The second S level of three bosons on a centre of charge 10, by projecting the repulsion

Three identical spinless bosons of unit mass and charge −1 move around a fixed charge Z = 10. In the continuum and in atomic units, H = Σᵢ(pᵢ²/2 − 10/rᵢ) + Σᵢ<ⱼ 1/rᵢⱼ. The sector S has L = 0 and even parity, with multiplets at E₁ ≤ E₂ ≤ …. Enclose E₂.

Bounds and ranges are rounded outwards (lower ends down, upper ends up), with the blocks' levels rounded down. The shares kept and each step's gap come from the printed numbers.

Without repulsion the orbitals lie at −50/n², and S begins with 1s³ at −150; 1s²2s at −112.5; 1s²3s at −105.556. So E₂ ≥ −112.5. As Z → ∞ the second level becomes 1s²2s. The hydrogenic Slater integrals of 1s²2s, in units of Z, are F⁰ = 5/8 for 1s²; F⁰ = 17/81, G⁰ = 16/729 for 1s2s.

For a projector P on pair functions, Cauchy–Schwarz gives 1/r₁₂ ≥ P(P r₁₂ P)⁻¹P (Bazley). With a single function this replaces ⟨1/r₁₂⟩ by 1/⟨r₁₂⟩. At Z = 10 the three pairs of 1s²2s S are:
pair | number | ⟨1/r₁₂⟩ | ⟨r₁₂⟩ | share kept
1s² S | 1 | F⁰ = 6.250 | 0.2188 | 73%
1s2s S | 2 | F⁰ + G⁰ = 2.318 | 0.6171 | 70%
Summed over pairs, that keeps 7.81 of a repulsion of 10.9.

Let P cover all pairs from 1s–2s, so that a boson outside this set feels no repulsion. Lower all omitted orbitals of each l to the first of them, written for instance ≥3s (Fox). This comparison Hamiltonian splits into blocks. The inner block, with all three in the set, has four states, starting at −135.902 and −104.411. The others have infinitely degenerate levels. Here are the lowest few, one for each symmetry of the core, which is named by its largest component:
1s² S + ≥3s: −95.293 − 50/9 ≥ −100.849
1s + ≥2p, ≥2p: −50.000 − 50/4 − 50/4 ≥ −75.000
No such block undercuts −104.411, so E₂ ≥ −104.411.

Next we add hydrogenic shells or compact orbitals r^(l+j) exp(−20r), j = 0, 1, …, whose one-boson levels are also replaced by lower bounds. Compact (1,1) means one s and one p in all. At each step E₂ lies above the lesser of the two block columns, and below full CI in the same orbitals, all verified in interval arithmetic. Gaps are relative to 10.296, the best CI energy's rise above −112.5, and times leave out the integrals and the other moves.
step | added | states | inner block's second level | lowest other block | CI | gap | seconds | other moves tried, and their gaps
1 | 1s–2s | 4 | −104.411 | S + ≥3s at −100.849 | −101.416 | 29% | 0.05 | –
2 | compact (1,1) | 13 | −103.265 | S + ≥3s at −99.894 | −101.570 | 16% | 0.02 | 3s: 24%
3 | compact (2,2,1) | 40 | −102.845 | S + ≥3s at −99.668 | −101.782 | 10% | 0.03 | 3s: 12%
4 | 3s | 59 | −102.722 | S + ≥4s at −97.235 | −102.057 | 6.5% | 0.02 | compact (3,3,2,1): 6.8%; 2p: 9.7%
5 | compact (3,3,2,1) | 140 | −102.526 | S + ≥4s at −97.171 | −102.123 | 3.9% | 0.04 | 4s: 5.8%; 2p: 5.8%
6 | compact (5,4,3,2) | 345 | −102.395 | S + ≥4s at −97.140 | −102.178 | 2.1% | 0.2 | 4s: 3.5%; 2p: 3.5%
7 | compact (7,6,5,4,3) | 1237 | −102.316 | S + ≥4s at −97.107 | −102.199 | 1.1% | 0.2 | 4s: 1.9%; 2p: 1.9%
8 | 2p | 1374 | −102.309 | S + ≥4s at −97.107 | −102.199 | 1.1% | 0.2 | 4s: 1.1%
9 | 4s | 1499 | −102.307 | S + ≥5s at −95.982 | −102.203 | 1.0% | 0.3 | 3p: 1.1%
10 | 5s | 1636 | −102.306 | S + ≥6s at −95.371 | −102.204 | 0.99% | 0.3 | 3p: 1.0%
Thus −102.306 ≤ E₂ ≤ −102.204, from step 10.

These diagnostics are uncertified, and use unrounded values. The last CI state's repulsion of 9.71 comes mainly from the pair symmetries below. The fourth column is the share that the projection misses in each step's own CI state. The last is how far the second inner level, whichever state that then is, falls if this symmetry's repulsion is dropped.
symmetry | pairs | repulsion | missed at steps 1–10 | fall
S | 3.00 | 9.71 | 27%, 8.5%, 4.3%, 3.6%, 2.4%, 1.7%, 1.0%, 0.97%, 0.97%, 0.97% | 10.2
In all 0.094 is missed, 99.98% of it in S pairs, against a last gap of 0.102. Traces aside, the CI state (in brackets, the inner block's) has 2.999 (2.999) s bosons, and in unscreened orbitals it includes 92.8% (92.9%) 1s²2s, 4.7% (4.5%) 1s²3s, 0.55% (0.52%) 1s²4s and 0.54% (0.52%) 1s³.

The S continuum starts at the lowest S level of two bosons, which a separate calculation puts in [−93.91, −93.90]. So E₂ is bound by 8.29 to 8.41. Step 10's other eigenvalues put E₁ in [−132.261, −132.051]. With the inner block's next level in place of its second, the lower bound on E₃ first clears −102.204 at step 1, with −100.849, and reaches −97.649 at step 10, which proves E₃ − E₂ ≥ 4.555.

Beyond first order, Δ = E₂ + (9/8)Z² − 1.08865Z lies in [−0.693, −0.590]. Projection and CI at other charges give:
Z = 6 (1s–5s, 2p + 25 compact): E₂ in [−34.610, −34.557], Δ in [−0.642, −0.588]
Z = 18 (1s–3s, 2p + 25 compact): E₂ in [−345.698, −345.491], Δ in [−0.794, −0.586]